Classical Heisenberg spins on the checkerboard lattice, with J₁, J₂ and J₂′

The infinite checkerboard lattice consists of the integer points (x, y) with x + y odd, with metric R² = x² + y². Only symmetries that also keep the grid of points with x and y both even count. Each site has a classical unit vector S in three dimensions, and H = Σ J Sᵢ·Sⱼ, counting each pair once, with couplings labelled by symmetry class.

class | R² | example | pairs per site
1 | 2 | (1,0) to (0,1) | 2
2 | 4 | (−1,0) to (1,0) | 1
2′ | 4 | (0,1) to (2,1) | 1

Bound the ground-state energy per site, E₀, for (J₁, J₂, J₂′) = (3, 1, 2), (4, 2, 3), (6, −1, 2) and (8, 5, −5).

The Luttinger–Tisza method relaxes |S| = 1 on every site to ⟨|S|²⟩ = 1 on average. The energy is then a quadratic form in Fourier modes, so E₀ ≥ min λ(k), where λ is the lowest eigenvalue of Λ = ½ Σ J e^(ik·r), summed over the separations r from one sublattice to another. Here k·r = ux + vy, and the sublattices are those of (0,1) and (1,0). The nonzero upper entries are
Λ₁₁ = J₂ cos 2v + J₂′ cos 2u
Λ₁₂ = 2J₁ cos u cos v
Λ₂₂ = J₂ cos 2u + J₂′ cos 2v

Symmetric points of the zone, with some exact eigenvalues, are:
k₁ = (0°, 0°): J₂ + J₂′ − 2J₁, 2J₁ + J₂ + J₂′
k₂ = (90°, 0°): J₂ − J₂′, J₂′ − J₂
k₃ = (90°, 90°): −J₂ − J₂′ (×2)

For (3, 1, 2), in terms of each class's mean C = ⟨Sᵢ·Sⱼ⟩, the energy per site is E = 6C₁ + C₂ + 2C₂′ ≥ −9. A squared sum of the spins a, b, c, … of a cluster is never negative, and averaging it over the cluster's symmetry images constrains these means. Brackets give the classes of its pairs.
On the square a (1,0), b (0,1), c (2,1), d (1,2) [ab, ac, bd, cd in class 1; ad, bc in 2′], ⟨|a + b + c + d|²⟩ = 4 + 8C₁ + 4C₂′, so L₁ = 1 + 2C₁ + C₂′ ≥ 0.
On the square a (0,−1), b (−1,0), c (1,0), d (0,1) [ab, ac, bd, cd in 1; ad, bc in 2], ⟨|a + b + c + d|²⟩ = 4 + 8C₁ + 4C₂, so L₂ = 1 + 2C₁ + C₂ ≥ 0. So E + 3 = 2L₁ + L₂ ≥ 0.
In floating point, λ = −3, −1, −3 at the symmetric points. The least found is −3, at k₁ and k₃.
Collinear spins at azimuth k·r + φ on the site at r (one φ for each sublattice), with k = (180°, 180°), φ = (0°, 180°), all at polar angle 90° (as whenever none is given), have C = (−1, 1, 1) and E = −3. So E₀ = −3. Relative to the size of the upper bound, the gaps were 200% (bonds) and 0 (squares). The lower bound used only ⟨|S|²⟩ = 1, so it holds for every mode. The uniform mode has eigenvalue 9, so at magnetization M, E ≥ −3 + 12M², and a field h ≥ 24, which adds −hM, saturates the spins.

For (4, 2, 3), E = 8C₁ + 2C₂ + 3C₂′ ≥ −13. Better, E + 5 = 3L₁ + L₂ + (1 + C₂) ≥ 0.
Here λ = −3, −1, −5 at the symmetric points. The least found is −5, at k₃.
Collinear spins with k = (90°, 90°), φ = (0°, 0°) have C = (0, −1, −1) and E = −5. So E₀ = −5. The gaps were 160% (bonds) and 0 (squares).

For (6, −1, 2), E = 12C₁ − C₂ + 2C₂′ ≥ −15. Better, E + 11 = 2L₁ + 8(1 + C₁) + (1 − C₂) ≥ 0.
Here λ = −11, −3, −1 at the symmetric points. The least found is −11, at k₁.
Collinear spins with k = (0°, 0°), φ = (0°, 180°) have C = (−1, 1, 1) and E = −11. So E₀ = −11. The gaps were 36% (bonds) and 0 (squares).

For (8, 5, −5), E = 16C₁ + 5C₂ − 5C₂′ ≥ −26. Better, E + 16 = 5L₂ + 6(1 + C₁) + 5(1 − C₂′) ≥ 0.
Here λ = −16, −10, 0 at the symmetric points. The least found is −16, at k₁.
Collinear spins with k = (0°, 0°), φ = (0°, 180°) have C = (−1, 1, 1) and E = −16. So E₀ = −16. The gaps were 63% (bonds) and 0 (squares).